Choosing moments to bound the energy of an eight-site piece of the square lattice in the attractive Hubbard model

The sites, with one orbital each, lie on a square grid:

 1   2   3   4   5
 6   7   8

The nine nearest-neighbour bonds are 1–2–3–4–5, 6–7–8, 1–6, 2–7 and 3–8. The Hamiltonian is H = −t Σ hᵢⱼ + Σ εᵢnᵢ + U Σ nᵢ↑nᵢ↓, where hᵢⱼ = Σσ (c†ᵢσ cⱼσ + h.c.) hops along a bond. Here t = 1 and U = −4, so energies are in units of t. The site energy εᵢ is 1 on site 7, and 0 elsewhere.

E₀ is the lowest energy of this finite lattice model with six electrons. Which of 10 families of constraints raise a lower bound on it most?

Bounds are rounded outwards (lower ones down, upper ones up). Unless stated otherwise, gaps and percentages come from the printed numbers.

The one-electron levels are −2.325, −1.404, −0.734, −0.219, 0.526, 0.863, 1.512 and 2.780, so six free electrons close a shell below a gap of 0.515, at a total of −8.93. With the interaction, the best determinant found gives E₀ ≤ −15.1235, and a Lanczos vector of spin 0 over 3136 determinants gives E₀ ≤ −16.0668. Their difference, 0.9433, serves as the correlation energy.

A ground state makes the matrix ⟨A†B⟩ positive semidefinite for A, B in any list of operators, and has ⟨A†(Σnᵢ − 6)⟩ = 0, so the least ⟨H⟩ under these conditions is a lower bound. The first list has 1, cᵢσ, nᵢ, nᵢ↑nᵢ↓, cᵢ↑cᵢ↓, the spins Sᵢ and their adjoints. Averaging over spin rotations leaves 212 unknown moments, and the bound is −20.9259, which up to rounding is the free value plus U for three pairs. No state has the optimal moments found. They make site 4 empty, single and double with probabilities p₀ = 0.499, p₁ = 0.000 and p₂ = 0.501, for which Cauchy–Schwarz limits √(⟨h₃₄⟩² + ⟨h₄₅⟩²) to √(8p₁)(√p₀ + √p₂) = 0.00, yet they have √(0.922² + 1.735²) = 1.96.

At site 2 the equations of motion are
  [c₂↑, H] = −c₁↑ − c₃↑ − c₇↑ − 4n₂↓c₂↑,
  [n₂↓c₂↑, H] = −4n₂↓c₂↑ − (n₂↓c₁↑ − S⁻₂c₁↓ + c†₁↓c₂↑c₂↓) − (n₂↓c₃↑ − S⁻₂c₃↓ + c†₃↓c₂↑c₂↓) − (n₂↓c₇↑ − S⁻₂c₇↓ + c†₇↓c₂↑c₂↓).
They suggest some of these 10 candidates, each taken together with adjoints, spin-rotated images and i ↔ j:
- Hubbard operators: nᵢ↓cᵢ↑ on the 8 sites
- singlet pairs: cᵢ↑cⱼ↓ − cᵢ↓cⱼ↑ on the 9 bonds
- triplet pairs: cᵢ↑cⱼ↑ on the 9 bonds
- charge-dressed electrons: nᵢcⱼ↑ on the 9 bonds
- pair-dressed holes: c†ⱼ↓cᵢ↑cᵢ↓ on the 9 bonds
- exchange operators: Sᵢ·Sⱼ on the 9 bonds
- distant charge dressings: nᵢcₖ↑ on the 9 pairs i, k two bonds apart
- two-site density matrices: ρ ⪰ 0 on the 9 bonds
- three-site density matrices: ρ ⪰ 0 on the 13 connected triples
- stationarity conditions: ⟨[H, A†B]⟩ = 0, true of any eigenstate, for A and B of the form cᵢ↑ or nᵢ↓cᵢ↑

Each round tries every candidate left. The table gives the share of the remaining gap that it closes, and the best is kept. A row ends when its family is kept. We stop after six rounds. Figures for sets whose bounds aren't printed use unrounded values.

candidate | round 1 | round 2 | round 3 | round 4 | round 5 | round 6
Hubbard operators | 87%
singlet pairs | 0% | 0% | 0.2% | 1% | <0.1% | 0%
triplet pairs | 0% | 0% | <0.1% | 2% | 0% | 0%
charge-dressed electrons | 0% | 32% | 30% | 48%
pair-dressed holes | 0% | 18% | 33%
exchange operators | 0% | 0% | 1% | 0.5% | 0% | 0%
distant charge dressings | 0% | 19% | 15% | 22% | 23%
two-site density matrices | 44% | 5% | 0% | 0% | 0% | 0%
three-site density matrices | 76% | 32%
stationarity conditions | 0% | 3% | 11% | 12% | 7% | 5%

round | added | moments | largest block | seconds for the kept set | E₀ ≥ | gap/correlation energy
1 | Hubbard operators | 296 | 16 | 0.06 | −16.6857 | 66%
2 | three-site density matrices | 1180 | 16 | 1.4 | −16.4873 | 45%
3 | pair-dressed holes | 1384 | 34 | 1.9 | −16.3470 | 30%
4 | charge-dressed electrons | 1760 | 52 | 3.5 | −16.2134 | 16%
5 | distant charge dressings | 2344 | 70 | 8.3 | −16.1797 | 12%
6 | stationarity conditions | 2397 | 70 | 6.4 | −16.1738 | 11%

The charge-dressed electrons work together with the Hubbard operators: they raise the bound by under 0.001 in round 1, but by 0.198 in round 2. Once the Hubbard operators are in, the gain from three-site density matrices falls from 3.694 to 0.1984. Leaving one family out of the final set multiplies its gap by 3.7 (Hubbard operators), 1.24 (three-site density matrices), 1.91 (pair-dressed holes), 1.83 (charge-dressed electrons), 1.27 (distant charge dressings) and 1.06 (stationarity conditions).

Here are some uncertified moments of the optima found, beside the trial state's. Spin correlations are left out where the energy needn't fix them yet.

moment | round 1 | round 2 | round 6 | trial state
⟨n₁⟩ | 0.812 | 0.799 | 0.842 | 0.861
⟨n₂⟩ | 0.791 | 0.758 | 0.650 | 0.593
⟨n₃⟩ | 0.870 | 0.824 | 0.836 | 0.851
⟨n₄⟩ | 0.970 | 0.995 | 1.053 | 1.071
⟨n₅⟩ | 0.685 | 0.678 | 0.777 | 0.839
⟨n₁↑n₁↓⟩ | 0.318 | 0.307 | 0.324 | 0.330
⟨n₂↑n₂↓⟩ | 0.307 | 0.284 | 0.229 | 0.200
⟨n₃↑n₃↓⟩ | 0.325 | 0.299 | 0.304 | 0.307
⟨n₄↑n₄↓⟩ | 0.391 | 0.402 | 0.430 | 0.438
⟨n₅↑n₅↓⟩ | 0.286 | 0.278 | 0.321 | 0.347
⟨h₁₂⟩ | 0.917 | 0.908 | 0.844 | 0.803
⟨h₁₆⟩ | 1.077 | 1.027 | 1.086 | 1.139
⟨h₂₃⟩ | 0.820 | 0.868 | 0.755 | 0.723
⟨h₂₇⟩ | 0.509 | 0.512 | 0.471 | 0.456
⟨h₃₄⟩ | 0.899 | 0.882 | 0.764 | 0.695
⟨S₁·S₂⟩ | – | −0.064 | −0.056 | −0.051
⟨S₁·S₆⟩ | – | −0.072 | −0.077 | −0.081
⟨S₂·S₃⟩ | – | −0.072 | −0.051 | −0.043
⟨S₂·S₇⟩ | – | −0.025 | −0.024 | −0.020

The mean occupations per one-electron orbital, each rounded on its own, are:

level | round 1 | round 2 | round 6 | trial state
−2.325 | 1.858 | 1.830 | 1.778 | 1.763
−1.404 | 1.687 | 1.685 | 1.685 | 1.679
−0.734 | 1.233 | 1.308 | 1.389 | 1.472
−0.219 | 0.653 | 0.668 | 0.499 | 0.406
0.526 | 0.254 | 0.188 | 0.225 | 0.237
0.863 | 0.181 | 0.140 | 0.194 | 0.204
1.512 | 0.115 | 0.123 | 0.167 | 0.180
2.780 | 0.019 | 0.057 | 0.063 | 0.059

With the multipliers checked in interval arithmetic, the families kept give −16.1738 ≤ E₀ ≤ −16.0668. For other values of U, here is the bracket with the first list and Hubbard operators, and the share of it that one more family closes.

U | −8 | −2 | 1 | 2 | 4 | 8 | 16
E₀ ≤ | −26.309 | −11.931 | −7.862 | −7.046 | −5.956 | −4.914 | −4.200
E₀ ≥ | −26.950 | −12.278 | −8.019 | −7.482 | −6.852 | −6.271 | −5.841
singlet pairs | 0% | 0% | 0% | <0.1% | 0.4% | <0.1% | 0%
triplet pairs | 0% | 0% | 0% | 0% | 0% | 0% | 0%
charge-dressed electrons | 35% | 32% | 33% | 28% | 27% | 30% | 35%
pair-dressed holes | 23% | 16% | 15% | 10% | 9% | 6% | 3%
exchange operators | 0% | 0% | 0% | 0% | 0% | 0% | 0%
distant charge dressings | 12% | 24% | 18% | 13% | 10% | 8% | 6%
two-site density matrices | 3% | 4% | 12% | 13% | 18% | 26% | 36%
three-site density matrices | 39% | 27% | 37% | 41% | 47% | 52% | 58%
stationarity conditions | 7% | 1% | 1% | 2% | 2% | 2% | 1%